Cutting a 14-site piece of the square lattice into fragments: lower bounds in the extended Hubbard model

The sites, with one orbital each, lie on a square grid:

 1   2   3   4
 5   6   7   8   9
            10  11  12
                13  14

The 18 nearest-neighbour bonds are 1–2–3–4, 5–6–7–8–9, 10–11–12, 13–14, 1–5, 2–6, 3–7, 4–8, 8–10, 9–11, 11–13 and 12–14. The Hamiltonian is H = −t Σ hᵢⱼ + U Σ nᵢ↑nᵢ↓ + V Σ (nᵢ − 1)(nⱼ − 1), where hᵢⱼ = Σσ (c†ᵢσ cⱼσ + h.c.) hops along a bond. Here t = 1, U = 4 and V = 1 on the bonds, so energies are in units of t.

We bound E₀, the lowest energy of this finite lattice model with seven electrons, using interacting pieces of at most six sites.

Bounds are rounded outwards (lower ones down, upper ones up, after a tiny safety margin that can shift even round values). Gaps and percentages come from the printed numbers.

From above, the best determinant found gives −9.609 and a Lanczos vector of spin 1/2 over 364,364 determinants gives E₀ ≤ −10.532, with a hopping energy of −13.8. For a lower bound, put xᵢ = nᵢ − 1 and qᵢ = xᵢ²/2. Since Σxᵢ = −7, the on-site terms equal 4Σqᵢ − 14, and any multiple μ(Σxᵢ + 7) can be subtracted. If H is cut into pieces, E₀ is at least the sum of their lowest eigenvalues, each taken over all electron numbers N and spins S (Anderson's bound).

Start with the bonds. Each term is shared equally among those of the 18 pieces that contain it. Here μ = −4.8, which leaves a constant of 19.6. Like pieces share a row.

piece | how many | N, S | energy ≥
−h₁₂ + 2q₁ + (4/3)q₂ + 2.4x₁ + 1.6x₂ + x₁x₂ | 3 | 1, 1/2 | −2.194
−h₁₅ + 2(q₁ + q₅) + 2.4(x₁ + x₅) + x₁x₅ | 3 | 1, 1/2 | −2.401
−h₂₃ + (4/3)(q₂ + q₃) + 1.6(x₂ + x₃) + x₂x₃ | 4 | 1, 1/2 | −1.934
−h₄₈ + 2q₄ + q₈ + 2.4x₄ + 1.2x₈ + x₄x₈ | 7 | 1, 1/2 | −2.110
−h₇₈ + (4/3)q₇ + q₈ + 1.6x₇ + 1.2x₈ + x₇x₈ | 1 | 2, 0 | −1.955

So E₀ ≥ 19.6 − 3×2.194 − 3×2.401 − 4×1.934 − 7×2.110 − 1.955 = −18.646. The pieces' ground states disagree: ⟨q₁₂⟩ is 0.250 in {12, 14} but 0.333 in {11, 12} (the symmetry-averaged trial state has 0.333). Moving a little of a term to the piece where it contributes the higher energy raises the sum.

The next table tunes the shares, then adds a free-electron piece that spans the whole graph (its minimum is −Σ|one-electron levels|), and then lets overlapping pieces trade terms Sᵢ·Sⱼ, xᵢxⱼ and longer hops that cancel in the sum. Each entry has its own tuned μ.

pieces | how many | sites in each | equal | tuned | free piece | trades | gap/hopping energy | seconds
bonds | 18 | 2 | −18.63 | −18.24 | −14.88 | −14.88 | 32% | 1.6
stars (a site and its neighbours) | 14 | 3–5 | −20.39 | −13.88 | −12.53 | −11.90 | 9.9% | 6.6
connected triples | 32 | 3 | −18.84 | −15.23 | −13.24 | −12.79 | 16% | 8.0
squares | 5 | 4 | −13.89 | −13.77 | −12.74 | −12.58 | 15% | 1.3
connected sets of four | 49 | 4 | −17.94 | −13.56 | −12.55 | −11.92 | 10% | 37
fused squares (joined in pairs where they share a bond) | 4 | 4–6 | −12.56 | −12.17 | −11.88 | −11.70 | 8.5% | 7.3

For the fused squares, the three steps remove 19%, 14% and 9% of the equal shares' gap.

Here is a whole certificate on the fused squares, with the shares from the column “free piece” rounded. Here μ = −3.5, which leaves a constant of 10.5. A piece's slack is its mean in the trial state less its bound.

piece | copies | N, S | energy ≥ | slack
−(h₁₂ + h₁₅ + h₅₆) − 0.6h₂₃ − 0.9h₂₆ − 0.2h₃₇ − 0.5h₆₇ + 4(q₁ + q₅) + 3.7q₂ + 0.15(q₃ + q₇) + 3.6q₆ + 3.5(x₁ + x₅) + 3.05x₂ + 0.4x₃ + 2.95x₆ + 0.35x₇ + x₁x₂ + x₁x₅ + x₅x₆ + 0.65x₂x₃ + 0.85x₂x₆ − 0.25x₃x₇ + 0.55x₆x₇ | 1 | 3, 1/2 | −6.060 | 0.062
−0.4h₂₃ − 0.1h₂₆ − 0.75h₃₄ − 0.7(h₃₇ + h₇₈) − 0.55h₄₈ − 0.45h₆₇ + 0.3q₂ + 3.85(q₃ + q₇) + 4q₄ + 0.4q₆ + 2.05q₈ + 0.45x₂ + 3x₃ + 3.1x₄ + 0.55x₆ + 3.05x₇ + 1.6x₈ + 0.35x₂x₃ + 0.15x₂x₆ + x₃x₄ + x₄x₈ + x₇x₈ + 1.25x₃x₇ + 0.45x₆x₇ | 1 | 4, 1 | −4.184 | 0.359
−0.45(h₈₉ + h₈,₁₀) − 0.4(h₉,₁₁ + h₁₀,₁₁) + 1.95q₈ + 4(q₉ + q₁₀) + 2q₁₁ + 1.45x₈ + 2.75(x₉ + x₁₀) + 1.55x₁₁ + x₈x₉ + x₈x₁₀ + x₉x₁₁ + x₁₀x₁₁ | 1 | 3, 1/2 | −2.244 | 0.399
−0.45(h₁₁,₁₂ + h₁₁,₁₃) − 0.7(h₁₂,₁₄ + h₁₃,₁₄) + 2q₁₁ + 4(q₁₂ + q₁₃ + q₁₄) + 1.3x₁₁ + 3(x₁₂ + x₁₃) + 3.25x₁₄ + x₁₁x₁₂ + x₁₁x₁₃ + x₁₂x₁₄ + x₁₃x₁₄ | 1 | 2, 0 | −3.271 | 0.242
−0.25h₃₄ − 0.1h₃₇ − 0.45h₄₈ − 0.05h₆₇ − 0.3(h₇₈ + h₁₂,₁₄ + h₁₃,₁₄) − 0.55(h₈₉ + h₈,₁₀ + h₁₁,₁₂ + h₁₁,₁₃) − 0.6(h₉,₁₁ + h₁₀,₁₁) + 0.1(x₃ + x₇) + 0.4x₄ + 0.45x₈ + 0.75(x₉ + x₁₀) + 0.65x₁₁ + 0.5(x₁₂ + x₁₃) + 0.25x₁₄ | 1 | free | −6.655 | 0.319

So E₀ ≥ 10.5 − 6.060 − 4.184 − 2.244 − 3.271 − 6.655 = −11.914. The slacks add up to 1.381, which is this certificate's gap up to rounding, and 29% of that lies in the piece on {8, 9, 10, 11}. The best entry in the table of all the cuts gives −11.70 ≤ E₀ ≤ −10.532.